Bounds on the spin states of a ligand-bridged ring of four spin-1/2 ions, with an extra electron

The cluster has eight orbitals and 13 electrons, with model parameters in eV:
- ions A, B, C and D: orbital d₁ at ε = −3; U = 5
- ligands L, M, P and Q: orbital p at ε = −4; U = 4
Each atom has Σ εᵢnᵢ + U Σ nᵢ↑nᵢ↓. The hopping −t Σσ (c†ᵢσ cⱼσ + h.c.) has t = 0.6 for A(d₁)–L(p), B(d₁)–L(p), B(d₁)–M(p), C(d₁)–M(p), C(d₁)–P(p), D(d₁)–P(p), D(d₁)–Q(p) and A(d₁)–Q(p); t = −0.5 for L(p)–M(p), M(p)–P(p), P(p)–Q(p) and Q(p)–L(p).

E(S) is this finite model's lowest energy with total spin S, measured from −26 eV, the rounded minimum without hopping. Which spin is lowest, and how much of the Hilbert space does a proof need?

Bounds are rounded outwards (lower ones down, upper ones up, after a tiny safety margin that can shift even round values). Differences and percentages come from the printed numbers.

Write n(s) for an atom with n electrons and spin s. The atomic multiplets used below are
- A, B, C and D: 0(0) at 0; 1(1/2) at −3; 2(0) at −1
- L, M, P and Q: 0(0) at 0; 1(1/2) at −4; 2(0) at −4

Sort the states of spin S into classes by the multiplet on each atom, merging classes that differ by a symmetry of the bond pattern. If a state's parts have lengths xₖ, then ⟨H⟩ ≥ Σ fₖxₖ² − 2Σ τₖₗxₖxₗ, where fₖ is class k's atomic energy and τₖₗ, for l < k, is the norm of the hopping between two classes. So this comparison matrix's lowest eigenvalue bounds E(S) from below. The matrix has 18 classes for S = 1/2 and 10 classes for S = 3/2. Hopping within a class lowers f by the amount shown.

class | A L B M C P D Q | f | τ to earlier rows, S = 1/2 | τ to earlier rows, S = 3/2 | x² at the bound, S = 1/2 | true weight
1 | 2(0) 2(0) 1(1/2) 2(0) 1(1/2) 2(0) 1(1/2) 2(0) | 0 | – | – | 0.366 | 0.454
2 | 2(0) 2(0) 1(1/2) 2(0) 1(1/2) 2(0) 2(0) 1(1/2) | 2 | 1.16 to 1 | 1.20 to 1 | 0.135 | 0.152
3 | 2(0) 2(0) 1(1/2) 2(0) 2(0) 2(0) 1(1/2) 1(1/2) | 2 | 0.849 to 1, 1.00 within | 0.849 to 1, 1.00 within | 0.163 | 0.136
4 | 2(0) 2(0) 2(0) 2(0) 1(1/2) 1(1/2) 1(1/2) 2(0) | 2 | – | – | 0.020 | 0.012
5 | 2(0) 2(0) 2(0) 2(0) 1(1/2) 2(0) 1(1/2) 1(1/2) | 2 | 0.849 to 1, 0.707 to 2, 0.707 to 4 | 0.849 to 1, 0.707 to 2, 0.707 to 4 | 0.131 | 0.125
6 | 2(0) 2(0) 1(1/2) 2(0) 2(0) 1(1/2) 2(0) 1(1/2) | 4 | 1.16 to 2, 0.849 to 3 | 1.20 to 2, 0.849 to 3 | 0.040 | 0.032
7 | 2(0) 2(0) 2(0) 1(1/2) 2(0) 2(0) 1(1/2) 1(1/2) | 4 | 0.849 to 2, 0.600 to 3, 0.600 to 5, 0.707 to 6 | 0.849 to 2, 0.600 to 3, 0.600 to 5, 0.707 to 6 | 0.055 | 0.040
8 | 2(0) 2(0) 2(0) 2(0) 1(1/2) 1(1/2) 2(0) 1(1/2) | 4 | 0.600 to 3, 0.849 to 4, 0.600 to 5, 1.00 to 7 | 0.600 to 3, 0.849 to 4, 0.600 to 5, 1.00 to 7 | 0.036 | 0.020
9 | 2(0) 2(0) 2(0) 2(0) 2(0) 1(1/2) 1(1/2) 1(1/2) | 4 | 0.849 to 5, 0.707 to 7 | 0.849 to 5, 0.707 to 7 | 0.010 | 0.007
10 | 2(0) 2(0) 1(1/2) 2(0) 2(0) 2(0) 0(0) 2(0) | 5 | 1.20 to 3 | no such state | 0.006 | 0.004
11 | 2(0) 2(0) 2(0) 2(0) 1(1/2) 2(0) 0(0) 2(0) | 5 | 1.04 to 4, 0.849 to 5 | no such state | 0.006 | 0.003
12 | 2(0) 2(0) 2(0) 1(1/2) 2(0) 1(1/2) 2(0) 1(1/2) | 6 | 1.16 to 6, 0.849 to 7, 0.849 to 8, 0.866 within | 1.20 to 6, 0.849 to 7, 0.849 to 8, 1.00 within | 0.010 | 0.005
13 | 2(0) 2(0) 2(0) 2(0) 0(0) 2(0) 2(0) 1(1/2) | 7 | 0.849 to 7, 0.849 to 8, 0.849 to 10, 0.600 to 11, 0.500 within | no such state | 0.003 | 0.001
14 | 2(0) 2(0) 2(0) 2(0) 2(0) 2(0) 0(0) 1(1/2) | 7 | 1.04 to 9, 0.600 to 11, 0.500 to 13, 0.500 within | no such state | 0.0006 | 0.0003
15 | 2(0) 2(0) 2(0) 2(0) 1(1/2) 2(0) 2(0) 0(0) | 8 | 0.849 to 3, 0.849 to 5, 1.00 to 6, 0.707 to 8 | no such state | 0.012 | 0.007
16 | 2(0) 2(0) 2(0) 2(0) 2(0) 2(0) 1(1/2) 0(0) | 8 | 1.04 to 4, 0.707 to 8, 1.00 to 9, 0.600 to 14 | no such state | 0.002 | 0.0007
17 | 2(0) 2(0) 2(0) 1(1/2) 2(0) 2(0) 2(0) 0(0) | 10 | 1.20 to 7, 1.22 to 12, 0.849 to 15 | no such state | 0.002 | 0.0008
18 | 2(0) 2(0) 2(0) 2(0) 2(0) 1(1/2) 2(0) 0(0) | 10 | 0.849 to 8, 1.04 to 9, 0.866 to 12, 0.600 to 15, 0.600 to 16, 0.707 to 17, 0.500 within | no such state | 0.002 | 0.0006

With their entries unrounded, the matrices' lowest eigenvalues are at least −1.780 and −1.588. Next, keep all states below a cut in f. Alone they give an upper bound. Keeping their coupling to the rest, whose own block is replaced by floors from its comparison matrix, gives a lower bound. For S = 1/2 the cuts keep 8, 56, 116 and 156 of 168 states. The last row is a verified diagonalization, and the others took 0.2 s in all.

method | E(1/2) | E(3/2)
classes by charge alone | ≥ −1.780 | ≥ −1.588
classes by multiplet | ≥ −1.780 | ≥ −1.588
cut at 1 eV | [−1.780, 0.001] | [−1.588, 0.001]
cut at 3 eV | [−1.780, −1.143] | [−1.511, −1.134]
cut at 6 eV | [−1.562, −1.455] | [−1.423, −1.397]
cut at 10 eV | [−1.558, −1.542] | [−1.423, −1.422]
all states | [−1.5570, −1.5569] | [−1.4230, −1.4229]

For S = 1/2 the multiplet bound misses the last row's upper end by 0.2231 eV, or 14% of |E(1/2)|, which measures the gain from hopping. Making the true state's couplings between classes all negative changes nothing, so the slack comes from its parts not attaining the norms and floors. The ground state is a doublet, and the quartet is 133.9 to 134.1 meV higher. Given its upper bound, the rows down to the cut at 3 eV already exclude the other spin shown.

With every hopping scaled, the bound by multiplet and a numerical eigenvector give these brackets.

factor | E(1/2) | E(3/2) | width/|E(1/2)|
0.25 | [−0.0954, −0.0930] | [−0.0977, −0.0945] | 2.6%
0.5 | [−0.414, −0.389] | [−0.409, −0.383] | 6.4%
1.5 | [−3.774, −3.225] | [−3.172, −2.804] | 17%
2 | [−6.023, −5.130] | [−4.919, −4.339] | 17%